Building a superpotential for a Klapisch-type model potential, one function at a time

In the continuum in three dimensions, H = −½∇² + V(r) in atomic units, with V(r) = −(1 + 4e^(−4r) + 10r e^(−2r))/r. Bound the lowest level E with ℓ = 0 and with ℓ = 1 by factorizing H. Errors are relative to the binding energy.

Bounds are rounded outwards (lower ones down, upper ones up). Errors come from the printed numbers, unless stated otherwise.

For ℓ = 0 and any φ(r), let A = d/dr − 1/r + φ. On reduced radial functions H = ½A†A + L, where L = V + ½(φ′ + 2φ/r − φ²), so E ≥ inf L (Barta), as A†A ≥ 0. If the solution of Au = 0 has a finite norm and energy, it gives the upper bound ⟨L⟩. Maximizing inf L is a convex problem. Of 27 candidate terms, each step adds the one that does best and can be rounded and proved in interval arithmetic, with near ties going to the shorter formula. A few of the others, picked by rank, are compared with it, using unrounded and uncertified optima. The tables give each step's bounds, L at a few radii, and the time to round and prove the lower bound. Errors are measured from the middle of the node count's interval.

1. Alone, 1/(1 + r) leaves an error of 21%. Using e^(−r) instead would make it 1.2 times as large, and using a constant instead would make it 2.3 times as large. With φ = 6/(1 + r), L = −1/r + 6/(r(1 + r)) − 21/(1 + r)² − 10e^(−2r) − 4e^(−4r)/r ≥ −10.29, tightest at r ≈ 0.21. Here u = r (1 + r)⁻⁶.
2. Adding r/(1 + r²) removes 96% of the error. That gain would be 99% as large with a constant, 92% with e^(−2r) and under 1% with 1/r. With φ = 5.04/(1 + r) + 3.16r/(1 + r²), L = −1/r + 5.04/(r(1 + r)) + 4.74/(1 + r²) − 15.2208/(1 + r)² − 15.9264r/((1 + r)(1 + r²)) − 8.1528r²/(1 + r²)² − 10e^(−2r) − 4e^(−4r)/r ≥ −8.586, tightest at r ≈ 0.11 and 0.42. Here u = r (1 + r²)^(−1.58) (1 + r)^(−5.04).
3. Adding r e^(−r²) removes 48% of the error. That gain would be 72% as large with a constant, 21% with 1/(0.1 + r) and under 1% with 1/r. With φ = 5.04/(1 + r) + 6.6r/(1 + r²) − 3.406r e^(−r²), φ′ = −5.04/(1 + r)² − 6.6(1 + r)(r − 1)/(1 + r²)² + 3.406(2r² − 1)e^(−r²) and L ≥ −8.553, tightest at r ≈ 0.12, 0.41 and 1.5.
4. Adding r e^(−25r²) removes 48% of the error. That gain would be 74% as large with r e^(−10r). With φ = 5.01/(1 + r) + 6.58r/(1 + r²) − 3.335r e^(−r²) + 0.163r e^(−25r²), φ′ = −5.01/(1 + r)² − 6.58(1 + r)(r − 1)/(1 + r²)² + 3.335(2r² − 1)e^(−r²) + 0.163(1 − 50r²)e^(−25r²) and L ≥ −8.536, tightest at r ≈ 0.064 and 0.29.
5. Adding r/√(1 + r²) removes 53% of the error. That gain would be 95% as large with r e^(−4r²). With φ = 5.01/(1 + r) + 5r/(1 + r²) − 2.48r e^(−r²) + 0.191r e^(−25r²) + 0.7066r/√(1 + r²), φ′ = −5.01/(1 + r)² − 5(1 + r)(r − 1)/(1 + r²)² + 2.48(2r² − 1)e^(−r²) + 0.191(1 − 50r²)e^(−25r²) + 0.7066/(1 + r²)^(3/2) and L ≥ −8.5264, tightest at r ≈ 0.068, 0.21 and 0.50.

A validated node count gives −8.5178479 < E < −8.5178478.
step | lower | error | upper | error | L(0.04) | L(0.14) | L(0.28) | L(0.5) | L(1) | time
1 | −10.29 | 21% | −8.28 | 2.8% | 5.37 | −9.59 | −10.02 | −8.09 | −4.68 | 8 ms
2 | −8.586 | 0.80% | −8.5126 | 0.062% | −8.256 | −8.577 | −8.557 | −8.566 | −7.362 | 40 ms
3 | −8.553 | 0.41% | −8.51768 | 0.0020% | −8.212 | −8.549 | −8.535 | −8.535 | −8.292 | 50 ms
4 | −8.536 | 0.21% | −8.51770 | 0.0017% | −8.513 | −8.524 | −8.535 | −8.521 | −8.305 | 0.1 s
5 | −8.5264 | 0.10% | −8.517828 | 0.00023% | −8.5012 | −8.5213 | −8.5216 | −8.5263 | −8.4241 | 0.1 s

Refitting without one term multiplies the final unrounded error by ∞ (1/(1 + r)), 3.8 (r/(1 + r²)), 2.7 (r e^(−r²)), 3.7 (r e^(−25r²)) and 2.1 (r/√(1 + r²)). At step 5 the dual optimum (uncertified), the lowest-energy distribution that these terms can't rule out, puts probabilities 0.1074, 0.5031, 0.3814 and 0.0081 at r ≈ 0.0677, 0.206, 0.512 and 1.40. Its ⟨r⟩ ≈ 0.318 and ⟨V⟩ ≈ −19.9 compare with the true 0.317 and −19.9.

For ℓ = 1, L = V + ½(φ′ + 4φ/r − φ²).

1. Alone, e^(−0.2r) leaves an error of 9.3%. Using 1/(5 + r) instead would make it about the same, and using 1/√r instead would make it 10 times as large. With φ = 2.5e^(−0.2r), L = −1/r + 5e^(−0.2r)/r − 0.25e^(−0.2r) − 3.125e^(−0.4r) − 10e^(−2r) − 4e^(−4r)/r ≥ −0.635, tightest at r ≈ 0.91.
2. Adding r/(0.25 + r²) removes 65% of the error. That gain would be 86% as large with r e^(−2r). With φ = 2.73e^(−0.2r) − 0.24r/(0.25 + r²), L = −1/r + 5.46e^(−0.2r)/r − 0.273e^(−0.2r) − 3.72645e^(−0.4r) − 0.6/(0.25 + r²) + 0.6552r e^(−0.2r)/(0.25 + r²) + 0.2112r²/(0.25 + r²)² − 10e^(−2r) − 4e^(−4r)/r ≥ −0.6, tightest at r ≈ 0.72 and 1.9.
3. Adding r/(1 + r²) removes 55% of the error. That gain would be 92% as large with e^(−2r). With φ = 2.54e^(−0.2r) − 0.19r/(0.25 + r²) + 0.196r/(1 + r²), φ′ = −0.508e^(−0.2r) + 0.76(1 + 2r)(2r − 1)/(1 + 4r²)² − 0.196(1 + r)(r − 1)/(1 + r²)² and L ≥ −0.5895, tightest at r ≈ 0.55 and 1.2.

A validated node count gives −0.58075 < E < −0.58074.
step | lower | error | upper | error | L(0.3) | L(0.7) | L(1.2) | L(2) | L(4) | time
1 | −0.635 | 9.3% | u ∉ L² | – | −0.148 | −0.611 | −0.621 | −0.580 | −0.435 | 10 ms
2 | −0.6 | 3.3% | u ∉ L² | – | −0.315 | −0.598 | −0.592 | −0.599 | −0.467 | 30 ms
3 | −0.5895 | 1.5% | u ∉ L² | – | −0.5393 | −0.5884 | −0.5894 | −0.5853 | −0.4471 | 60 ms

At step 3 the dual optimum (uncertified), the lowest-energy distribution that these terms can't rule out, puts probabilities 0.2094 and 0.7906 at r ≈ 0.5103 and 1.335. Its ⟨r⟩ ≈ 1.16 and ⟨V⟩ ≈ −2.53 compare with the true 1.36 and −2.46.